BC¹⁰⁺ at a bond length of 0.8: a moment bootstrap for the energy, and which identities to add

An electron moves around two fixed nuclei on the z axis: A, of charge 6, at z = −0.4, and B, of charge 5, at z = 0.4. Its distances are a from A and b from B. E is the ground-state energy. In atomic units, without the constant Coulomb energy between A and B,
  H = −∇²/2 + V, with V = −6/a − 5/b.
A large variational calculation gives E ≈ −24.4869 (computed), and the continuum starts at 0. The task is to prove a lower bound without a basis set.

The configurations are |a − b| ≤ 0.8 ≤ a + b. Let c = (a² + b² − 0.64)/(2ab), the cosine of the angle between the directions to A and B. The lowest state is unique and has no nodes, so it is a function of a and b. With Δ = ∇²,
  |∇a|² = 1, |∇b|² = 1, ∇a·∇b = c, Δa = 2/a, Δb = 2/b.

Let ψ be the lowest state, ⟨X⟩ the mean of X with weight |ψ|², and g = ∇ ln ψ. For any function f, ⟨f(H − E)⟩ = 0, which after integrating by parts reads
  ⟨f|g|²/2 + f(V − E) − Δf/4⟩ = 0.
For any vector field Y, integrating by parts gives
  ⟨Y·g + div Y/2⟩ = 0,
where div(h∇v) = ∇h·∇v + hΔv. Here Y and ∇f must stay bounded near the charges, have no jumps, and grow at most like a power, so that no boundary term is left. The bootstrap keeps a few of these identities, forgets that they come from a wave function, and allows any probability distribution of the configuration and of g that satisfies them. The bound is the lowest energy of any allowed distribution. An identity that this distribution already satisfies can't improve it alone. One that it violates may not either, if other distributions tie with it. To prove a bound, add the identities with multipliers, so that f and Y become sums. Completing the square in g gives
  ⟨f(V − E) − Δf/4 + div Y/2 − |Y|²/(2f)⟩ ≤ 0, provided that f ≥ 0.
So if the function in these brackets is nowhere negative with E₀ in place of E, then (E − E₀)⟨f⟩ ≥ 0, and E ≥ E₀. “Proved” means that this was verified rigorously for all configurations by Bernstein subdivision. Proved bounds are rounded down, and the gaps and their percentages come from the bounds and E as printed. Limits are for ε → 0⁺, and a vanishing probability can still add to a mean that is large there. The distributions are rounded, so they meet even the kept identities only to within about 3% of their terms.

Each round scans a list of 18 simple identities for single additions, taking each f with its matching Y. It also looks for groups, by adding all the identities up to some degree and, if they gain, dropping the least useful in turn. It sets aside additions that gain too little, are numerically doubtful, or would bring more than 6 new identities or 17 in all. Of the rest it keeps the one with the largest estimate of ln(old gap/new gap)/(n + 1), even if another has a better bound. Here n is the number of identities added, and the gap is to the computed E. Any other additions shown are picked afterwards, and only if their bounds are worse and don't nearly tie. The tests on the distributions also come afterwards, and play no part in the choice.

Start with (1), (2) and (3):
  (1) f = 1: ⟨|g|²⟩/2 − 6⟨1/a⟩ − 5⟨1/b⟩ − E = 0.
  (2) Y = ∇a: ⟨∇a·g⟩ + ⟨1/a⟩ = 0.
  (3) Y = ∇b: ⟨∇b·g⟩ + ⟨1/b⟩ = 0.
With f = 1 and Y = 6∇a + 5∇b, E ≥ −61 is proved, which leaves a gap of 37 to the computed E.
The allowed distribution with the lowest energy is about this one (computed), which no wave function has:
  probability 1 at a = 0.2, b = 1 (on the axis, on the side of A), with g = −6∇a − 5∇b
  probability 10ε at a = 0.8 + ε, b = ε (at B), with g = −6∇a − 5∇b
  probability 6ε at a = ε, b = 0.8 + ε (at A), with g = −6∇a − 5∇b

Round 1. Some of the candidate identities, tested on this distribution with E = −61:
  (4) f = a²: ⟨a²|g|²⟩/2 − 3/2 − 5⟨a²/b⟩ − 6⟨a⟩ − E⟨a²⟩ = 0.
    Here the left side is 2.4 − 1.5 − 32.2 − 1.2 + 2.4 ≈ −30.1.
  (5) Y = a²∇b: ⟨a²∇b·g⟩ + ⟨a²/b⟩ + ⟨ac⟩ = 0.
    Here the left side is −0.44 + 6.44 + 0.20 ≈ 6.20.
  (6) f = ab: ⟨ab|g|²⟩/2 − ⟨a/b⟩/2 − ⟨b/a⟩/2 − 5⟨a⟩ − 6⟨b⟩ − ⟨c⟩/2 − E⟨ab⟩ = 0.
    Here the left side is 12.1 − 4.1 − 4.9 − 1.0 − 6.0 − 0.5 + 12.2 ≈ 7.8.
  (7) Y = ab∇a: ⟨ab∇a·g⟩ + 3⟨b⟩/2 + ⟨ac⟩/2 = 0.
    Here the left side is −2.20 + 1.50 + 0.10 ≈ −0.60.
  (8) Y = ab∇b: ⟨ab∇b·g⟩ + 3⟨a⟩/2 + ⟨bc⟩/2 = 0.
    Here the left side is −2.20 + 0.30 + 0.50 ≈ −1.40.
  (9) f = a²b: ⟨a²b|g|²⟩/2 − ⟨a²/b⟩/2 − 3⟨b⟩/2 − 5⟨a²⟩ − 6⟨ab⟩ − ⟨ac⟩ − E⟨a²b⟩ = 0.
    Here the left side is 2.42 − 3.22 − 1.50 − 0.20 − 1.20 − 0.20 + 2.44 ≈ −1.46.
  (10) Y = a²b∇a: ⟨a²b∇a·g⟩ + 2⟨ab⟩ + ⟨a²c⟩/2 = 0.
    Here the left side is −0.440 + 0.400 + 0.020 ≈ −0.020.
  (11) Y = a²b∇b: ⟨a²b∇b·g⟩ + 3⟨a²⟩/2 + ⟨abc⟩ = 0.
    Here the left side is −0.440 + 0.060 + 0.200 ≈ −0.180.
  (12) Y = a²∇a: ⟨a²∇a·g⟩ + 2⟨a⟩ = 0.
    Here the left side is −0.440 + 0.400 ≈ −0.040.
  (13) f = a: ⟨a|g|²⟩/2 − ⟨1/a⟩/2 − 6 − 5⟨a/b⟩ − E⟨a⟩ = 0.
    Here the left side is 12.1 − 5.5 − 6.0 − 41.0 + 12.2 ≈ −28.2.
  (14) Y = a∇a: ⟨a∇a·g⟩ + 3/2 = 0.
    Here the left side is −2.20 + 1.50 ≈ −0.70.
  (15) Y = a∇b: ⟨a∇b·g⟩ + ⟨a/b⟩ + ⟨c⟩/2 = 0.
    Here the left side is −2.20 + 8.20 + 0.50 ≈ 6.50.
Adding identities to those kept so far would give (computed):
  (6), (7) and (8): no gain (meaning under about 1% of what is left to gain)
  (9), (10) and (11): no gain
  (4), (5) and (12): E ≥ −26
  (13), (14) and (15): E ≥ −28
Keep (4), (5) and (12). Leaving one of them out would give, for example (computed):
  (4) and (5) alone: E ≥ −28
  (4) and (12) alone: no gain
With f = 1 + 0.855a² and Y = (6.1 − 6.4a²)∇a + (0.23 + 12a²)∇b, E ≥ −26.31 is proved, which leaves a gap of 1.8.
The allowed distribution with the lowest energy is about this one (computed), which no wave function has:
  probability 0.567 at a = 0.178, b = 0.978 (on the axis, on the side of A), with g = −5.74∇a − 0.59∇b
  probability 0.34 at a = 0.155, b = 0.645 (between A and B, on the side of A), with g = −5.83∇a − 0.51∇b
  probability 0.048 at a = 0.755, b = 0.045 (between A and B, on the side of B), with g = −1.65∇a − 4.75∇b
  probability 0.045 at a = 1.4, b = 1.3 (on the side of B), with g = 2.4∇a − 8.88∇b

Round 2. Some of the candidate identities, tested on this distribution with E = −26.31:
  (6) as above.
    Here the left side is 4.49 − 0.52 − 2.29 − 1.26 − 5.01 − 0.11 + 5.69 ≈ 0.99.
  (7) as above.
    Here the left side is −1.21 + 1.25 + 0.03 ≈ 0.07.
  (8) as above.
    Here the left side is −1.01 + 0.38 + 0.19 ≈ −0.44.
  (16) f = b: ⟨b|g|²⟩/2 − ⟨1/b⟩/2 − 5 − 6⟨b/a⟩ − E⟨b⟩ = 0.
    Here the left side is 15.7 − 1.1 − 5.0 − 27.4 + 22.0 ≈ 4.2.
  (17) Y = b∇a: ⟨b∇a·g⟩ + ⟨b/a⟩ + ⟨c⟩/2 = 0.
    Here the left side is −4.96 + 4.57 + 0.11 ≈ −0.28.
  (13) as above.
    Here the left side is 4.50 − 2.74 − 6.00 − 5.19 + 6.65 ≈ −2.78.
  (18) Y = b∇b: ⟨b∇b·g⟩ + 3/2 = 0.
    Here the left side is −2.75 + 1.50 ≈ −1.25.
  (14) as above.
    Here the left side is −1.12 + 1.50 ≈ 0.38.
  (15) as above.
    Here the left side is −0.91 + 1.04 + 0.11 ≈ 0.24.
Adding identities to those kept so far would give (computed):
  (6), (7) and (8): E ≥ −25.50
  (13), (16) and (17): E ≥ −25.06
  (18): E ≥ −25.92
  (13), (14) and (15): E ≥ −25.63
  (17): E ≥ −26.19
Keep (13), (16) and (17). Leaving one of them out would give, for example (computed):
  (16) and (17) alone: E ≥ −25.42
  (13) and (16) alone: E ≥ −25.34
With f = 1 − 0.3a + 1.57b + 1.46a² and Y = (5.39 + 10b − 4a²)∇a + (1.38 + 13.7a²)∇b, E ≥ −25.08 is proved, which leaves a gap of 0.59.
The allowed distribution with the lowest energy is about this one (computed), which no wave function has:
  probability 0.439 at a = 0.225, b = 1.025 (on the axis, on the side of A), with g = −5.9∇a − 0.79∇b
  probability 0.37 at a = 0.195, b = 0.605 (between A and B, on the side of A), with g = −5.8∇a − 0.98∇b
  probability 0.16 at a = 0.85, b = 0.21 (on the side of B), with g = −2.16∇a − 5.3∇b
  probability 0.031 at a = 0.71, b = 0.09 (between A and B, on the side of B), with g = −2.57∇a − 4.98∇b
  probability 1.2ε at a = ε, b = 0.8 + ε (at A), with g = −5.94∇a − 0.61∇b

Round 3. Some of the candidate identities, tested on this distribution with E = −25.08:
  (14) as above.
    Here the left side is −1.50 + 1.50 ≈ 0.00.
  (15) as above.
    Here the left side is −1.19 + 1.11 + 0.05 ≈ −0.03.
  (8) as above.
    Here the left side is −0.645 + 0.493 + 0.118 ≈ −0.034.
  (9) as above.
    Here the left side is 1.11 − 0.38 − 1.07 − 0.84 − 1.05 − 0.05 + 1.43 ≈ −0.85.
  (10) as above.
    Here the left side is −0.288 + 0.351 + 0.017 ≈ 0.080.
  (11) as above.
    Here the left side is −0.262 + 0.251 + 0.066 ≈ 0.055.
  (18) as above.
    Here the left side is −2.14 + 1.50 ≈ −0.64.
  (6) as above.
    Here the left side is 3.36 − 0.55 − 2.08 − 1.64 − 4.26 − 0.05 + 4.40 ≈ −0.82.
Adding identities to those kept so far would give (computed):
  (15): no gain
  (9), (10) and (11): E ≥ −24.97
  (18): E ≥ −25.04
  (6), (8), (14) and (15): E ≥ −24.86
Keep (6), (8), (14) and (15). Leaving one of them out would give, for example (computed):
  (8), (14) and (15) alone: E ≥ −25.00
  (6), (14) and (15) alone: E ≥ −24.99
With f = 1 − 0.94a + 0.59b + 0.886a² − 0.4ab and Y = (5.006 − 7a + 4b + 2.6a²)∇a + (0.7 + 2.8a + 2.6a² − 3ab)∇b, E ≥ −24.87 is proved, which leaves a gap of 0.38.
One more round was tried, but did not end in a better proved bound.

With 13 identities, the gap is 1.0% of the first one, and 1.6% of the binding energy.